Which solvable potential comes closest to a power-law potential?

In the continuum in three dimensions, H = −∇² + V(r) (ħ = 1, mass ½), with V(r) = r^(1/8). With n radial nodes, bound the levels (n = 0, ℓ = 0), (n = 0, ℓ = 1), (n = 1, ℓ = 0) and (n = 1, ℓ = 1) by pointwise comparison with solvable potentials. Errors, in brackets, are relative to the kinetic energy.

Bounds are rounded outwards (lower ones down, upper ones up). Errors and the gap come from the printed numbers.

Let U be V plus the centrifugal term. If U − W ≥ c everywhere, min–max puts each level above c plus W's level, and U − W ≤ c puts it below. Each c is proved in interval arithmetic, for rounded parameters. Only some of the forms tried are listed. On each side the last is the best, leaving aside any that barely improves on a simpler one. Errors are measured from the middle of the node count's interval.

For n = 0, ℓ = 0, U = r^(1/8), and a validated node count gives 1.28287 < E < 1.28288, with a kinetic energy near 0.0755.
- The Coulomb form, W = s(s − 1)/r² − b/r, has the level −b²/(2n + 2s)². With s = 1 and b = 0.545: W = −0.545/r and U − W ≥ 1.32497, tightest at r ≈ 3.7. Adding −(0.545/2)² ≈ −0.07426 gives E ≥ 1.2507 (43%).
- The Pöschl–Teller form, W = α²s(s − 1)/sinh²(αr) − α²b(b + 1) sech²(αr), has the level −α²(b − s − 2n)² if b > s + 2n. With α = 0.2, s = 0.87 and b = 2.05: W = −0.004524/sinh²(0.2r) − 0.2501 sech²(0.2r) and U − W ≥ 1.32928, tightest at r ≈ 1.6 and 6.1. Adding −(0.2·1.18)² ≈ −0.05570 gives E ≥ 1.2735 (12%).
- From below, the search found no gain from moving s away from 1 in the Coulomb form.
- The oscillator form, W = s(s − 1)/r² + b²r², has the level b(4n + 2s + 1). With s = 1 and b = 0.052: W = 0.002704r² and U − W ≤ 1.15584, tightest at r ≈ 5.3. Adding 0.052·3 ≈ 0.15600 gives E ≤ 1.3119 (38%).
- The trigonometric Rosen–Morse form, W = s(s − 1)α²/sin²(αr) − bα cot(αr), has the level −b²/(2n + 2s)² + α²(n + s)² inside a wall at π/α. With α = 0.2, s = 1.27 and b = 0.595: W = 0.013716/sin²(0.2r) − 0.119 cot(0.2r) and U − W ≤ 1.28191, tightest at r ≈ 1.8 and 6.7. Adding 0.254² − (0.595/2.54)² ≈ 0.00964 gives E ≤ 1.2916 (12%).
- From above, the search found no gain from moving s away from 1 in the oscillator form.
The gap is 24%. This is how far the two best curves lie from U:
r | 1.2 | 2.6 | 4.7 | 7.6 | 11
probability inside r | 2% | 15% | 50% | 85% | 98%
Pöschl–Teller, below | 0.0071 | 0.0059 | 0.0029 | 0.0038 | 0.0324
trigonometric Rosen–Morse, above | 0.0153 | 0.0028 | 0.0026 | 0.0011 | 0.0400

For n = 0, ℓ = 1, U = r^(1/8) + 2/r², and a validated node count gives 1.37487 < E < 1.37488, with a kinetic energy near 0.0809.
- Coulomb, with s = 2 and b = 1.13: W = 2/r² − 1.13/r and U − W ≥ 1.43679, tightest at r ≈ 7.1. Adding −(1.13/4)² ≈ −0.07981 gives E ≥ 1.3569 (22%).
- Pöschl–Teller, with α = 0.1, s = 1.73 and b = 4.44: W = 0.012629/sinh²(0.1r) − 0.241536 sech²(0.1r) and U − W ≥ 1.44568, tightest at r ≈ 4.3 and 11. Adding −(0.1·2.71)² ≈ −0.07344 gives E ≥ 1.3722 (3.3%).
- Oscillator, with s = 2 and b = 0.0332: W = 2/r² + 0.00110224r² and U − W ≤ 1.2271, tightest at r ≈ 8.6. Adding 0.0332·5 ≈ 0.16600 gives E ≤ 1.3931 (23%).
- Trigonometric Rosen–Morse, with α = 0.1, s = 2.51 and b = 1.36: W = 0.037901/sin²(0.1r) − 0.136 cot(0.1r) and U − W ≤ 1.38754, tightest at r ≈ 11. Adding 0.251² − (1.36/5.02)² ≈ −0.01039 gives E ≤ 1.3772 (2.9%).

For n = 1, ℓ = 0, U = r^(1/8), and a validated node count gives 1.41112 < E < 1.41113, with a kinetic energy near 0.0830.
- Coulomb, with s = 1 and b = 1.13: W = −1.13/r and U − W ≥ 1.43679, tightest at r ≈ 7.1. Adding −(1.13/4)² ≈ −0.07981 gives E ≥ 1.3569 (65%).
- Pöschl–Teller, with α = 0.12, s = 0.84 and b = 4.32: W = −0.00193536/sinh²(0.12r) − 0.33094656 sech²(0.12r) and U − W ≥ 1.43135, tightest at r ≈ 1.6 and 12. Adding −(0.12·1.48)² ≈ −0.03154 gives E ≥ 1.3998 (14%).
- Oscillator, with s = 1 and b = 0.0245: W = 0.00060025r² and U − W ≤ 1.27784, tightest at r ≈ 12. Adding 0.0245·7 ≈ 0.17150 gives E ≤ 1.4494 (46%).
- Trigonometric Rosen–Morse, with α = 0.12, s = 1.46 and b = 0.918: W = 0.00967104/sin²(0.12r) − 0.11016 cot(0.12r) and U − W ≤ 1.36955, tightest at r ≈ 2.0 and 13. Adding 0.2952² − (0.918/4.92)² ≈ 0.05233 gives E ≤ 1.4219 (13%).

For n = 1, ℓ = 1, U = r^(1/8) + 2/r², and a validated node count gives 1.46128 < E < 1.46129, with a kinetic energy near 0.0860.
- Coulomb, with s = 2 and b = 1.74: W = 2/r² − 1.74/r and U − W ≥ 1.50738, tightest at r ≈ 10. Adding −(1.74/6)² ≈ −0.08410 gives E ≥ 1.4232 (44%).
- Pöschl–Teller, with α = 0.074, s = 1.67 and b = 6.75: W = 0.0061270964/sinh²(0.074r) − 0.28646325 sech²(0.074r) and U − W ≥ 1.50878, tightest at r ≈ 4.2 and 17. Adding −(0.074·3.08)² ≈ −0.05195 gives E ≥ 1.4568 (5.2%).
- Oscillator, with s = 2 and b = 0.0198: W = 2/r² + 0.00039204r² and U − W ≤ 1.31465, tightest at r ≈ 15. Adding 0.0198·9 ≈ 0.17820 gives E ≤ 1.4929 (37%).
- Trigonometric Rosen–Morse, with α = 0.078, s = 2.64 and b = 1.66: W = 0.0263412864/sin²(0.078r) − 0.12948 cot(0.078r) and U − W ≤ 1.4365, tightest at r ≈ 4.3 and 17. Adding 0.28392² − (1.66/7.28)² ≈ 0.02862 gives E ≤ 1.4652 (4.6%).

By these comparisons, the step from (n = 0, ℓ = 1) up to (n = 1, ℓ = 0) is between 0.022 and 0.050, which proves their order.